# Second-order perturbation theory made rigorous with dressed annihilators: one C–C σ bond and two C–H σ bonds of the molecule CCOC1=CC1

The molecule C₅H₈O (SMILES CCOC1=CC1, with its heavy atoms numbered from the left). Bond lengths in Å: C1–C2 1.52; C1–H8, C2–H11 1.09. We keep 6 electrons in 6 localized RHF/6-31G orbitals, and freeze the other 40. Filled in the mean field: 1 = σ(C1–C2), 2 = σ(C2–H11), 3 = σ(C1–H8). Empty: 4 = σ*(C1–C2), 5 = σ*(C2–H11), 6 = σ*(C1–H8). Only the repulsion integrals that round to at least 20 millihartree in size are kept, and the mean field of the others is included in h.

H = Σ h_pq E_pq + ½ Σ (pq|rs) (E_pq E_rs − δ_qr E_ps), where E_pq = a†_p↑ a_q↑ + a†_p↓ a_q↓. It is defined by these rounded integrals, in units of 10 millihartree, with h_pq = h_qp and (pq|rs) = (qp|rs) = (rs|pq). Any others are zero.
h11 = −302, h22 = −267, h33 = −262, h44 = −211, h55 = −178, h66 = −175, h12 = −15, h13 = −15, h14 = 1, h15 = −5, h16 = −5, h23 = −2, h24 = 9, h25 = −23, h34 = −10, h36 = −22, h56 = −4
(11|11) = 69, (11|22) = 41, (11|33) = 40, (11|44) = 62, (11|55) = 41, (11|66) = 41, (22|22) = 69, (22|33) = 24, (22|44) = 41, (22|55) = 64, (22|66) = 24, (33|33) = 68, (33|44) = 41, (33|55) = 24, (33|66) = 63, (44|44) = 61, (44|55) = 42, (44|66) = 42, (55|55) = 64, (55|66) = 23, (66|66) = 64
(12|12) = 2, (13|13) = 2, (14|14) = 15, (15|15) = 2, (16|16) = 2, (24|24) = 2, (25|25) = 16, (34|34) = 2, (36|36) = 16, (45|45) = 2, (46|46) = 2
(11|12) = 2, (11|13) = 2, (11|24) = −3, (11|25) = 10, (11|34) = 3, (11|36) = 9, (22|12) = 2, (22|14) = −10, (22|15) = 3, (22|34) = 2, (22|36) = 2, (33|13) = 2, (33|14) = 9, (33|16) = 2, (33|24) = −2, (33|25) = 2, (44|24) = −2, (44|25) = 10, (44|34) = 2, (44|36) = 10, (55|14) = −10, (55|15) = 2, (55|34) = 2, (55|36) = 2, (66|13) = 2, (66|14) = 10, (66|16) = 2, (66|24) = −2, (66|25) = 2, (66|36) = −2
(12|15) = 2, (12|24) = −2, (12|45) = −2, (13|16) = 2, (13|34) = 2, (13|46) = 2, (14|25) = −4, (14|36) = 4, (15|45) = −2, (16|46) = 2, (24|45) = 2, (34|46) = 2

Proved bounds are rounded outwards, and the gaps between them come from the printed numbers. Means, estimates and other approximate numbers below are rounded one at a time, so a list of them can miss its exact total in the last digit, and one that shows as zero may just be small.

The aim is to bound the lowest energy E of 6 electrons from below. The plan, which follows Hastings, is to square operators that annihilate the ground state to first order in the repulsion. Write E12 for E_pq with p = 1 and q = 2, n1 = E11, T12 = E12 + E21, a1 = a_1↑ and |A|² = A†A.

## Normal order about the mean field

The mean-field determinant Φ = |222000⟩ has the energy −1044, which is worked out below. Let i and j run over its filled orbitals and a and b over its empty ones, and count holes and excited electrons by x1 = 2 − n1, x2 = 2 − n2, x3 = 2 − n3, x4 = n4, x5 = n5 and x6 = n6. Then
H = −1044 + F + V + V† + W,
where V = ½ Σ (ia|jb) E_ai E_bj excites two electrons:
V = 7.5 E41² − 4 E41E52 + 4 E41E63 + E51² + E61² + E42² + 8 E52² + E43² + 8 E63²
W is the rest of the repulsion, written with operators X_pq (p ≤ q) that give zero on Φ: the de-excitations E_ia, the T_ij and T_ab, and δn_p, which is n_p less its value in Φ. It is Σ (pq|rs) X_pq† X_rs, with a factor ½ on each term in which neither X is a de-excitation. That leaves a one-electron operator F. It is the Fock operator, measured from Φ,
75 x1 + 70 x2 + 68 x3 + 58 x4 + 62 x5 + 63 x6 − 11 T12 − 11 T13 − T14 + T15 − T16 − 2 T23 − T24 − T25 − 2 T36 − 4 T56
less the self-repulsion that W gives to a single hole or excited electron, which is ½ Σ_k (ik|kj) or ½ Σ_c (ac|cb), summed over the orbitals on its own side:
F = 38.5 x1 + 34.5 x2 + 33 x3 + 25.5 x4 + 29 x5 + 30 x6 − 9 T12 − 9 T13 − T14 + T15 − T16 − 2 T23 − T24 − T25 − 2 T36 − 4 T56

## A trial state

H is small enough to diagonalize numerically, so we use the ground state and its energy to choose a short trial state, allowing up to seven configurations and 26 determinants in all. For an upper bound, mix these configurations, where |↑2↑↓0↓⟩ means a†_1↑ a†_2↑ a†_2↓ a†_3↑ a†_4↓ a†_6↓ acting on the vacuum, and so on:
φ1 = |222000⟩
φ2 = |202020⟩
φ3 = |220002⟩
φ4 = |022200⟩
φ5 = |↑2↑↓0↓⟩ − |↑2↓↓0↑⟩ − |↓2↑↑0↓⟩ + |↓2↓↑0↑⟩
φ6 = |↑↑2↓↓0⟩ − |↑↓2↓↑0⟩ − |↓↑2↑↓0⟩ + |↓↓2↑↑0⟩
φ7 = |22↑00↓⟩ − |22↓00↑⟩
The determinant |222000⟩ has the energy −2·302 − 2·267 − 2·262 + 69 + 69 + 68 + 4·41 + 4·40 + 4·24 − 2·2 − 2·2 = −1044. By the Slater–Condon rules, the lower triangle of ⟨φi|H + 1044|φj⟩ is
φ1: 0
φ2: 16, 173
φ3: 16, 0, 174
φ4: 15, 0, 0, 178
φ5: −16, 0, −12, −12, 804
φ6: 16, 12, 0, 12, 0, 808
φ7: −4, 0, −8, 0, 0, 0, 200
Take ψ = 200 φ1 − 18 φ2 − 18 φ3 − 16 φ4 + 3 φ5 − 3 φ6 + 3 φ7. Then ⟨ψ|H + 1044|ψ⟩ = −189536 and ⟨ψ|ψ⟩ = 40994, so E ≤ −1044 − 189536/40994 ≤ −1048.62.

For comparison, second-order perturbation theory lowers the energy by Σ (ia|jb)(2 (ia|jb) − (ib|ja))/(ε_a + ε_b − ε_i − ε_j). With the diagonal of the Fock matrix as ε, and one term for each set of orbitals, that is 225/266 + 64/265 + 64/264 + 4/274 + 4/276 + 4/256 + 256/264 + 4/252 + 256/262 ≈ 3.34. It is an estimate, and not a bound in either direction.

## Dropping the rest of the repulsion

W gives zero on Φ, so dropping it costs nothing at first order. But it has to be nonnegative, and the factor ½, or the rounding of the integrals, can spoil that. Here T12² has the coefficient 1, |E15|² has 2 and each of their cross terms 2, whose square is more than the product. Add a little of some |X|², and pay for that out of F, using |E_ia|² ≤ x_i + x_a, δn_p² ≤ 2 x_p, and T_pq² ≤ 2 x_p + 2 x_q for two filled or two empty orbitals. Where W has some to spare, it can give to F instead, because an integer q has q² ≥ ±q. We tune these amounts numerically for the best bound, together with the weights of the squares in the next section.

Since the δn add up to zero, δn6 can be eliminated, and an exact Cholesky factorization of the coefficients then shows that
W + 1.7 δn4² + 0.1 δn5² + 3.2 δn6² + 1.3 T12² + 1.8 T13² + 3.6|E15|² + 2.4|E16|² + 3.3|E24|² + 4.4|E34|² + 0.9 T45² + 0.9 T46² − 2.8 δn1² − 0.3 δn2² − 5.1 δn3² ≥ 0.
The terms after W are at most 9.4 x1 + 5.6 x2 + 2.9 x3 + 14.7 x4 + 5.6 x5 + 10.6 x6, which comes out of F.

## Dressing the annihilators

To first order the ground state is (1 − ½ Σ t_iajb E_ai E_bj) Φ, for some amplitudes t. To that order it is annihilated by a_a + θ_a and by a_i† + θ_i, where
θ_a = Σ t_iajb a_i E_bj (summed over i, j, b) and θ_i = −Σ t_iajb a_a† E_bj (summed over a, j, b).
Square each of these with a weight w_p, and add its partner w_p |θ_p†|², and the same for spin down. The squares contain w_p x_p, which comes out of F. Their cross terms add up to exactly V + V† if
t_iajb = (ia|jb)/(w_i + w_a + w_j + w_b).
What remains is the anticommutator w_p (θ†θ + θθ†), in which the partner has cancelled the terms with six fermion operators. To bound it, expand θ = Σ c_m m, where each m is a different product of three operators that create holes or excited electrons. Each m†m + mm† is at most 1. If m and m′ have no factor in common, m† anticommutes with m′. If they share one or two factors, their cross terms are at most ½ |c c′| or |c c′| times the number of holes and excited electrons in the spin orbitals that they don't share.

The constants add up to the second-order formula with w_a in place of ε_a and −w_i in place of ε_i, so the weights should be as large as F allows. Its coefficients of x, after paying for W, are (29.1, 28.9, 30.1, 10.8, 23.4, 19.4). There are as many holes as excited electrons, so a chemical potential can move any amount from one side to the other. Only the sums w_i + w_a matter, and the tightest limit is about w2 + w4 ≤ 39.7. It can be worth exceeding a limit, but then the leftover one-electron operator goes negative, and that is paid for below. To avoid that, some must also be kept back for the cross terms, and a term b T_pq between two filled or two empty orbitals needs the amounts kept back from them to have a product of about b² or more. We alternate between tuning and adjusting what is kept back for the cross terms, and stop after three adjustments. Tuning the weights numerically, together with the changes to W, gives
w1 = 9.8, w2 = 15, w3 = 12, w4 = 9.8, w5 = 16, w6 = 16
The second-order formula then gives 225/39.2 + 64/50.6 + 64/47.6 + 4/51.6 + 4/51.6 + 4/49.6 + 256/62 + 4/43.6 + 256/56 ≈ 17.38.
With Σ for the sum over the two spins, and rounding up,
θ1 = −(15/39.2) a4†E41 + (4/50.6) a4†E52 − (4/47.6) a4†E63 − (2/51.6) a5†E51 − (2/51.6) a6†E61
9.8 Σ (θ1†θ1 + θ1θ1†) ≤ 3.46 + 0.68 x1 + 0.52 x2 + 0.55 x3 + 0.97 x4 + 0.68 x5 + 0.71 x6
θ2 = −(2/49.6) a4†E42 + (4/50.6) a5†E41 − (16/62) a5†E52
15 Σ (θ2†θ2 + θ2θ2†) ≤ 2.43 + 0.45 x1 + 0.36 x2 + 0.61 x4 + 0.51 x5
θ3 = −(2/43.6) a4†E43 − (4/47.6) a6†E41 − (16/56) a6†E63
12 Σ (θ3†θ3 + θ3θ3†) ≤ 2.35 + 0.42 x1 + 0.34 x3 + 0.58 x4 + 0.5 x6
θ4 = (15/39.2) a1E41 − (4/50.6) a1E52 + (4/47.6) a1E63 + (2/49.6) a2E42 + (2/43.6) a3E43
9.8 Σ (θ4†θ4 + θ4θ4†) ≤ 3.47 + 1.01 x1 + 0.69 x2 + 0.75 x3 + 0.69 x4 + 0.52 x5 + 0.56 x6
θ5 = (2/51.6) a1E51 − (4/50.6) a2E41 + (16/62) a2E52
16 Σ (θ5†θ5 + θ5θ5†) ≤ 2.58 + 0.64 x1 + 0.54 x2 + 0.48 x4 + 0.38 x5
θ6 = (2/51.6) a1E61 + (4/47.6) a3E41 + (16/56) a3E63
16 Σ (θ6†θ6 + θ6θ6†) ≤ 3.12 + 0.73 x1 + 0.62 x3 + 0.55 x4 + 0.44 x6

Subtracting all this leaves the one-electron operator
15.37 x1 + 11.79 x2 + 15.84 x3 − 2.88 x4 + 5.31 x5 + 1.19 x6 − 9 T12 − 9 T13 − T14 + T15 − T16 − 2 T23 − T24 − T25 − 2 T36 − 4 T56
It is zero in Φ. Filling the lowest eigenvectors of its matrix, with their eigenvalues bounded in exact arithmetic, shows that it is never below −1.58. Hence
E ≥ −1044 − 3.46 − 2.43 − 2.35 − 3.47 − 2.58 − 3.12 − 1.58 = −1062.99

The lower bound is at most 14.37 below the upper bound. Evaluating each nonnegative part in ψ shows where that slack lies.

| part | slack |
| --- | --- |
| the squares of the dressed operators | 9.61 |
| their partners | 0.13 |
| the bounds on the anticommutators | 0.30 |
| the dropped W, and the bounds on the terms added to it | 2.09 |
| the leftover one-electron operator | 2.23 |
| rounding of the total and of the rows above | 0.01 |

We also tried keeping parts of |E14|², |E25|² and |E36|² back from W and dressing them too, but that raised the bound by only about 0.13, so we stay with the simpler proof. For such a try we roughly estimate each de-excitation's gain, and take up to four, in the order of their orbitals, from those whose estimates are over 8% of the largest.

## Result

So −1062.99 ≤ E ≤ −1048.62 is proved for this Hamiltonian. The window is 14.37 wide (about 144 millihartree), against the 4.62 by which the upper bound lies below the mean-field determinant. Diagonalizing in floating point gives E ≈ −1048.91, which isn't part of the proof.

# The same method for one C–N σ and one π bond of the molecule N#[C][K] with its N–C bond stretched to 1.35 Å

The molecule CKN (SMILES N#[C][K]), with its N–C bond stretched from 1.15 to 1.35 Å. We keep 4 electrons in 4 localized RHF/def2-SVP orbitals, and freeze the other 28. Filled in the mean field: 1 = σ(N–C), 2 = π(N–C). Empty: 3 = π*(N–C), 4 = σ*(N–C).

H = Σ h_pq E_pq + ½ Σ (pq|rs) (E_pq E_rs − δ_qr E_ps), where E_pq = a†_p↑ a_q↑ + a†_p↓ a_q↓. It is defined by these rounded integrals, in units of 10 millihartree, with h_pq = h_qp and (pq|rs) = (qp|rs) = (rs|pq). Any others are zero.
h11 = −271, h22 = −182, h33 = −156, h44 = −140, h14 = −13, h23 = −13
(11|11) = 81, (11|22) = 54, (11|33) = 54, (11|44) = 71, (22|22) = 48, (22|33) = 48, (22|44) = 52, (33|33) = 53, (33|44) = 55, (44|44) = 69
(12|12) = 6, (13|13) = 2, (14|14) = 16, (23|23) = 15, (24|24) = 3, (34|34) = 4
(11|14) = 5, (11|23) = 4, (22|14) = 4, (22|23) = 5, (33|14) = 1, (33|23) = 1, (44|14) = 3, (44|23) = 2
(12|13) = 1, (12|34) = 5, (13|24) = 3, (14|23) = 12

The aim is to bound the lowest energy E of 4 electrons from below.

## Normal order about the mean field

The mean-field determinant Φ = |2200⟩ has the energy −573, which is worked out below. Let i and j run over its filled orbitals and a and b over its empty ones, and count holes and excited electrons by x1 = 2 − n1, x2 = 2 − n2, x3 = n3 and x4 = n4. Then
H = −573 + F + V + V† + W,
where V = ½ Σ (ia|jb) E_ai E_bj excites two electrons:
V = E31² + 3 E31E42 + 8 E41² + 12 E41E32 + 7.5 E32² + 1.5 E42²
W is the rest of the repulsion, written with operators X_pq (p ≤ q) that give zero on Φ: the de-excitations E_ia, the T_ij and T_ab, and δn_p, which is n_p less its value in Φ. That leaves a one-electron operator F. It is the Fock operator, measured from Φ,
88 x1 + 32 x2 + 31 x3 + 87 x4 − T23
less the self-repulsion that W gives to a single hole or excited electron, which is ½ Σ_k (ik|kj) or ½ Σ_c (ac|cb), summed over the orbitals on its own side:
F = 44.5 x1 + 5 x2 + 2.5 x3 + 50.5 x4 − T23

## A trial state

H is small enough to diagonalize numerically, so we use the ground state and its energy to choose a short trial state, allowing up to seven configurations and 26 determinants in all. For an upper bound, mix these configurations, where |2200⟩ means a†_1↑ a†_1↓ a†_2↑ a†_2↓ acting on the vacuum, and so on:
φ1 = |2200⟩
φ2 = |2020⟩
φ3 = |↑↑↓↓⟩ − 2|↑↓↑↓⟩ + |↑↓↓↑⟩ + |↓↑↑↓⟩ − 2|↓↑↓↑⟩ + |↓↓↑↑⟩
φ4 = |0202⟩
φ5 = |0022⟩
φ6 = |2002⟩
The determinant |2200⟩ has the energy −2·271 − 2·182 + 81 + 48 + 4·54 − 2·6 = −573. By the Slater–Condon rules, the lower triangle of ⟨φi|H + 573|φj⟩ is
φ1: 0
φ2: 15, 65
φ3: 72, 42, 2082
φ4: 16, 0, 42, 248
φ5: 0, 16, 72, 15, 315
φ6: 3, 4, −30, 6, 2, 153
Take ψ = 100 φ1 − 20 φ2 − 3 φ3 − 6 φ4 + 2 φ5 − 2 φ6. Then ⟨ψ|H + 573|ψ⟩ = −63926 and ⟨ψ|ψ⟩ = 10552, so E ≤ −573 − 63926/10552 ≤ −579.05.

For comparison, second-order perturbation theory lowers the energy by Σ (ia|jb)(2 (ia|jb) − (ib|ja))/(ε_a + ε_b − ε_i − ε_j). With the diagonal of the Fock matrix as ε, and one term for each set of orbitals, that is 4/238 + 468/238 + 256/350 + 225/126 + 9/238 ≈ 4.54.

## Dropping the rest of the repulsion

W gives zero on Φ, so dropping it costs nothing at first order. But it has to be nonnegative, and the factor ½, or the rounding of the integrals, can spoil that. Here |E13|² has the coefficient 2, |E24|² has 3 and each of their cross terms 3, whose square is more than the product. Add a little of some |X|², and pay for that out of F, using |E_ia|² ≤ x_i + x_a, δn_p² ≤ 2 x_p, and T_pq² ≤ 2 x_p + 2 x_q for two filled or two empty orbitals. Where W has some to spare, it can give to F instead, because an integer q has q² ≥ ±q.

Since the δn add up to zero, δn4 can be eliminated, and an exact Cholesky factorization of the coefficients then shows that
W + 0.1 δn1² + 0.1 δn4² + 0.3 T12² + 2.5|E13|² + 0.1|E24|² + 0.6 T34² − 0.7 δn2² − 0.4 δn3² ≥ 0.
The terms after W are at most 3.3 x1 + 3.3 x3 + 1.5 x4, which comes out of F.

## Dressing the annihilators

The constants add up to the second-order formula with w_a in place of ε_a and −w_i in place of ε_i, so the weights should be as large as F allows. Its coefficients of x, after paying for W, are (41.2, 5, −0.8, 49). Only the sums w_i + w_a matter, and the tightest limit is about w2 + w3 ≤ 4.2. It can be worth exceeding a limit, but then the leftover one-electron operator goes negative, and that is paid for below. Tuning the weights numerically, together with the changes to W, gives
w1 = 32, w2 = 3.8, w3 = 3.8, w4 = 51
The second-order formula then gives 4/71.6 + 468/90.6 + 256/166 + 225/15.2 + 9/109.6 ≈ 21.65.
With Σ for the sum over the two spins, and rounding up,
θ1 = −(2/71.6) a3†E31 − (3/90.6) a3†E42 − (16/166) a4†E41 − (12/90.6) a4†E32
32 Σ (θ1†θ1 + θ1θ1†) ≤ 2.47 + 0.53 x1 + 1.06 x2 + 1.18 x3 + 0.86 x4
θ2 = −(12/90.6) a3†E41 − (15/15.2) a3†E32 − (3/90.6) a4†E31 − (3/109.6) a4†E42
3.8 Σ (θ2†θ2 + θ2θ2†) ≤ 7.63 + 0.58 x1 + 0.52 x2 + 0.65 x3 + 0.68 x4
θ3 = (2/71.6) a1E31 + (3/90.6) a1E42 + (12/90.6) a2E41 + (15/15.2) a2E32
3.8 Σ (θ3†θ3 + θ3θ3†) ≤ 7.63 + 0.69 x1 + 0.65 x2 + 0.52 x3 + 0.58 x4
θ4 = (16/166) a1E41 + (12/90.6) a1E32 + (3/90.6) a2E31 + (3/109.6) a2E42
51 Σ (θ4†θ4 + θ4θ4†) ≤ 3.94 + 1.37 x1 + 1.87 x2 + 1.68 x3 + 0.84 x4

Subtracting all this leaves the one-electron operator
6.03 x1 − 2.9 x2 − 8.63 x3 − 4.96 x4 − T23
It is zero in Φ. Filling the lowest eigenvectors of its matrix, with their eigenvalues bounded in exact arithmetic, shows that it is never below −23.24. Hence
E ≥ −573 − 2.47 − 7.63 − 7.63 − 3.94 − 23.24 = −617.91

The lower bound is at most 38.86 below the upper bound.

| part | slack |
| --- | --- |
| the squares of the dressed operators | 10.97 |
| their partners | 0.69 |
| the bounds on the anticommutators | 1.05 |
| the dropped W, and the bounds on the terms added to it | 3.88 |
| the leftover one-electron operator | 22.25 |
| rounding of the total and of the rows above | 0.02 |

## Dressing the de-excitations too

The squares would vanish on the ground state, to first order, if their amplitudes were right. But moving the pair from 2 to 3 has t ≈ 0.99, against 0.20 in ψ, because its denominator is too small. The dropped W contains (ia|ia) |E_ia|², which repels the state in which both electrons have moved from i to a. So keep a part k |E_ia|² back from W, and dress it as well. Between the occupations (2, 0) and (0, 2) of i and a, |E_ia|² + t (E_ai² + E_ia²) + 2t² is at least the square 2 (t, 1)ᵀ(t, 1), and elsewhere it is nonnegative. That adds 2k to the denominator D = 2 w_i + 2 w_a of this one amplitude. If all of K = (ia|ia) could be kept, the gain would be K²/D − K²/(D + 2K).

| i → a | K | D | estimated gain |
| --- | --- | --- | --- |
| 1 → 3 | 2 | 71.6 | 0.00 |
| 1 → 4 | 16 | 166 | 0.25 |
| 2 → 3 | 15 | 15.2 | 9.82 |
| 2 → 4 | 3 | 109.6 | 0.00 |

But the more is kept, the more it costs to keep the rest of W nonnegative. In this step we consider only the de-excitations whose estimated gains are over 8% of the largest, and at most the first four of those. Try it for 2 → 3. Tuning everything again gives k = 5.8 for 2 → 3.

Since the δn add up to zero, δn4 can be eliminated, and an exact Cholesky factorization of the coefficients then shows that
W − 5.8|E23|² + 0.3 T12² + 2.5|E13|² + 8.2|E14|² + 0.6 T34² − 0.5 δn1² − 1.3 δn4² ≥ 0.
Apart from those kept back, the terms after W are at most 10.8 x1 + 0.6 x2 + 3.7 x3 + 8.1 x4, which comes out of F.

The weights from the same tuning are
w1 = 28, w2 = 0.9, w3 = 0.9, w4 = 42
for which the second-order formula gives 4/57.8 + 468/71.8 + 256/140 + 225/15.2 + 9/85.8 ≈ 23.32.
With the new denominators in the θ,
28 Σ (θ1†θ1 + θ1θ1†) ≤ 3.35 + 0.7 x1 + 1.43 x2 + 1.59 x3 + 1.15 x4
0.9 Σ (θ2†θ2 + θ2θ2†) ≤ 1.84 + 0.18 x1 + 0.16 x2 + 0.2 x3 + 0.21 x4
0.9 Σ (θ3†θ3 + θ3θ3†) ≤ 1.84 + 0.21 x1 + 0.2 x2 + 0.16 x3 + 0.18 x4
42 Σ (θ4†θ4 + θ4θ4†) ≤ 5.02 + 1.73 x1 + 2.39 x2 + 2.15 x3 + 1.05 x4
5.8 (|E23|² + (15/15.2)(E32² + E23²)) ≥ −11.3

Subtracting all this leaves the one-electron operator
2.88 x1 − 0.68 x2 − 6.2 x3 − 2.19 x4 − T23
It is zero in Φ. Filling the lowest eigenvectors of its matrix, with their eigenvalues bounded in exact arithmetic, shows that it is never below −14.05. Hence
E ≥ −573 − 3.35 − 1.84 − 1.84 − 5.02 − 11.3 − 14.05 = −610.4

The lower bound is at most 31.35 below the upper bound.

| part | slack |
| --- | --- |
| the squares of the dressed operators | 5.46 |
| their partners | 0.23 |
| the bounds on the anticommutators | 1.04 |
| the dressed E23 | 7.47 |
| the dropped W, and the bounds on the terms added to it | 3.69 |
| the leftover one-electron operator | 13.46 |

## Result

So −610.40 ≤ E ≤ −579.05 is proved for this Hamiltonian. The window is 31.35 wide (about 314 millihartree), against the 6.05 by which the upper bound lies below the mean-field determinant. Diagonalizing in floating point gives E ≈ −579.10, which isn't part of the proof.